⁴⁵Ti in the f7/2–p3/2–p1/2–f5/2 shell model with a surface delta force, spin 1/2

⁴⁵Ti is modelled as two protons and three neutrons outside an inert ⁴⁰Ca core, in the finite basis of the orbits 0f7/2, 1p3/2, 1p1/2 and 0f5/2 at ε = 0, 2.1, 4 and 6.5 MeV. They interact only through the surface delta force −4πA δ(Ω₁₂), with all radial integrals set to 1 and A = 0.4 MeV for pairs of isospin 0 and 0.5 MeV for isospin 1. Bound E, the lowest of the 1,284 levels with spin I = 1/2.

Bounds are rounded outwards (lower ones down, upper ones up). Gaps come from the printed numbers.

Some diagonal elements of the interaction V, in MeV:
f7/2–f7/2, J = 0…7: −2.00, −0.84, −0.48, −0.39, −0.23, −0.38, −0.12, −0.65
f7/2–p3/2, J = 2…5: −0.55, −0.61, −0.05, −1.07 (T = 0) and −1.03, 0, −0.32, 0 (T = 1)
p3/2–p3/2, J = 0…3: −1.00, −0.48, −0.20, −0.48
Between J = 0 pairs in f7/2, p3/2, p1/2, f5/2, V ≈ [−2.00, −1.41, −1.00, −1.73; −1.41, −1.00, −0.71, −1.22; −1.00, −0.71, −0.50, −0.87; −1.73, −1.22, −0.87, −1.50].

Average over all determinants of protons (f7/2)², neutrons (f7/2)³. Pair counts times means of the unrounded V, isospin 0 then 1, are 3.375·(−0.533) + 6.625·(−0.286) for f7/2–f7/2. With Σε = 0, this centroid, taken without regard to spin, is −3.69.

H is the sum over 10 pairs of V + (ε₁ + ε₂)/4, whose lowest eigenvalues, with their (J, T), are at least −3.944 (0, 1), −2.784 (1, 0), −2.259 (2, 1) and −1.870 (3, 0). So E ≥ 10·(−3.944) ≥ −39.44. By Sasaki's bound one pair state holds at most (5 − 1)/2 = 2 pairs, so filling the multiplets gives E ≥ 6·(−3.944) + 4·(−2.784) ≥ −34.80.

Minimizing ⟨H⟩ over two-body density matrices that obey necessary conditions gives a lower bound. Coupled to good angular momentum, the matrix has 195 entries, with ⟨I²⟩ = 3/4 and ⟨T²⟩ ≥ 3/4. D, Q and G require ⟨O†O⟩ ≥ 0 for O = aa, a†a† and a†a, and T1 and T2 require ⟨O†O + OO†⟩ ≥ 0 for a†a†a† and a†a†a, in blocks labelled by the rank and isospin of O. Where a row's optimum clearly violates a block not yet imposed, one is named.
conditions | blocks, largest size | E ≥ | gap | violated eigenvalue | time
D | 14, 8 | −28.41 | 390% | G(1, 0): −0.34 | 70 ms
DQ | 28, 8 | −28.41 | 390% | G(1, 0): −0.34 | 0.1 s
DG | 30, 13 | −15.92 | 142% | T2(5/2, 1/2): −0.044 | 0.2 s
DQG | 44, 13 | −15.92 | 142% | T2(5/2, 1/2): −0.044 | 0.3 s
+T1 | 63, 61 | −15.92 | 142% | T2(5/2, 1/2): −0.044 | 2 s
+T2 | 84, 183 | −13.94 | 103% | – | 31 s
From above, diagonalization (21,691 states, 10 s) gives −8.74. So −13.94 ≤ E ≤ −8.74 MeV, with the lower bound from the +T2 row, whose own certificate isn't printed. Gaps to that upper bound are shares of 5.05 MeV, the trial state's gain below the centroid.

In the trial state, the DQG certificate's squares make up its gap of 7.18 MeV (G 70%, D 30%). Of its 16 G blocks, these matter most. Listed, from unrounded values, are the lowest eigenvalue at the DQ optimum, the MeV lost if the block is dropped, its squares' value in the trial state, and the main transitions in its leading square.
block | eigenvalue | loss | value | transitions
(3, 0) | −0.34 | 0.95 | 1.50 | 29% f5/2→f7/2, 20% f5/2→f5/2, 20% p1/2→f7/2
(1, 0) | −0.34 | 0.40 | 0.52 | 46% f5/2→f5/2, 34% f5/2→f7/2, 5% p1/2→p3/2
(5, 0) | −0.28 | 0.20 | 0.46 | 49% f7/2→f7/2, 29% p3/2→f7/2, 16% f7/2→p3/2
(2, 0) | −0.29 | 0.13 | 0.72 | 28% f5/2→p3/2, 21% f5/2→f7/2, 18% f5/2→p1/2
(1, 1) | −0.25 | 0.12 | 0.75 | 48% f5/2→f7/2, 13% p1/2→p3/2, 11% f5/2→f5/2
(2, 1) | −0.03 | 0.036 | 0.41 | 22% f5/2→p3/2, 21% f5/2→p1/2, 18% p3/2→f7/2
(4, 0) | −0.28 | 0.020 | 0.18 | 48% f5/2→p3/2, 34% f5/2→f7/2, 12% p3/2→f5/2
(3, 1) | −0.04 | 0.018 | 0.52 | 24% p1/2→f7/2, 21% f5/2→f7/2, 15% p3/2→p3/2

The orbits' occupations (uncertified), and the number of pairs in the fullest J = 0 isotriplet:
optimum | f7/2 | p3/2 | p1/2 | f5/2 | pairs
DQ | 3.26 | 0.90 | 0.34 | 0.50 | 6.81
DQG | 3.40 | 1.04 | 0.26 | 0.31 | 2.17
+T1 | 3.40 | 1.04 | 0.26 | 0.31 | 2.17
+T2 | 3.63 | 0.91 | 0.21 | 0.24 | 1.58
diagonalization | 3.16 | 1.11 | 0.47 | 0.26 | 1.05

The lowest level of each of these spins, with the same H, has these two lower bounds and upper bound:
I | DQG | +T2 | E ≤
1/2 | −15.92 | −13.94 | −8.74
3/2 | −15.84 | −13.86 | −10.98
5/2 | −15.67 | −13.67 | −10.92
7/2 | −15.41 | −13.40 | −10.95
9/2 | −15.05 | −13.03 | −9.98
11/2 | −14.59 | −12.55 | −9.68
13/2 | −14.02 | −11.97 | −8.60
These figures can't order I = 1/2, 5/2, 7/2, 9/2, 11/2 or 13/2 against I = 3/2.